Gap of an XYZ ferromagnet at its factorizing field on the stack of honeycomb layers

Spins ½ sit on the stack of honeycomb layers (each site has 3 in-plane bonds and 2 interlayer bonds). H sums a term h over the bonds: P + (2/3)Q, where P projects on 3|↑↑⟩ − 5|↓↓⟩ and Q on the singlet. Bound the least nonzero level Δ in the limit of large tori.

All bounds are rounded outwards (lower ones down, upper ones up). The percentage width comes from the printed bounds.

In Pauli matrices, h = 5/12 − (79/204)XX′ + (11/204)YY′ + (1/12)ZZ′ − (2/17)(Z + Z′). The two uniform products of |↑⟩ ± (√15/5)|↓⟩ have zero energy, and overlap by 1/4 per site.

Upper bounds. Call one ground state's spin 0 and the orthogonal spin 1. Then h gives 01 the energy 79/102 and 11 the energy 2/17, with amplitude 11/102 for 01 ↔ 10 and −√15/17 for 01 ↔ 11. Waves of a few flips become orthogonal to both ground states on large tori. One flip spread evenly over all sites costs 5 × 15/17 = 75/17. The normalized uniform waves of one flip, two on in-plane bonds and two on interlayer bonds have the matrix [[75/17,−3√10/17,−2√15/17], [−3√10/17,322/51,0], [−2√15/17,0,322/51]], whose lowest level gives Δ ≤ 4.17. The best one-flip Bloch wave found gives Δ ≤ 3.34. Allowing up to 4 moves away from one flip gains nothing in the first 3 digits.

Lower bounds come from H² ≥ γH. In H², products of disjoint bonds are ≥ 0, and adjacent ones obey {h,h′} ≥ −c(h + h′), with c set by the worse parity sector of three spins:
on ↓↑↑, ↑↓↑, ↑↑↓, ↓↓↓: h + h′ = [[61,−34,0,−45], [−34,68,−34,0], [0,−34,61,−45], [−45,0,−45,150]]/102, {h,h′} = [[1836,−2074,3181,−4905], [−2074,2312,−2074,3060], [3181,−2074,1836,−4905], [−4905,3060,−4905,11250]]/10404, c = 0.2162 ≤ 0.217
Also (2/3)h ≤ h² ≤ h. So each bond is left with γ = 2/3 − 8 × 0.217 ≈ −1.1, which proves nothing.

Knabe's argument squares the star of bonds at each site, which counts each adjacent pair once and each h² twice. The star of 5 has gap ≥ 0.731. Then each bond is left with γ = 0.731 + 0.731 − 1, and Δ ≥ 0.462.
The squares of bonds have gap ≥ 1.187 (a root of 867x³ − 6069x² + 12910x − 8224). Square each instead, correct the count of h², and pay c for the adjacent pairs left over. Then the weakest bonds, the in-plane ones, are left with γ = 2 × 1.187 − 1 − 4 × 0.217, and Δ ≥ 0.506.

A semidefinite program instead splits H² − γH, sharing out its nearby products and each P and Q among clusters so that every cluster's operator is ≥ 0:
clusters added | shapes so far | unknown weights | Δ ≥ | seconds
three connected sites | 3 | 8 | fails (≈ −0.92) | 0.02
a site with its neighbours and all their mutual bonds | 4 | 15 | 0.651 | 0.06
loops of 4 and 6 sites | 6 | 27 | 1.87 | 0.1
all connected sets of 4 | 16 | 90 | 1.87 | 0.2
all connected sets of 5 | 46 | 449 | 2.10 | 0.8
two loops with a common bond, up to 7 sites | 48 | 477 | 3.04 | 1
Without the products of disjoint bonds, the last row would give 0.651.

So 3.04 ≤ Δ ≤ 3.34, a width of 9.0% of the upper bound.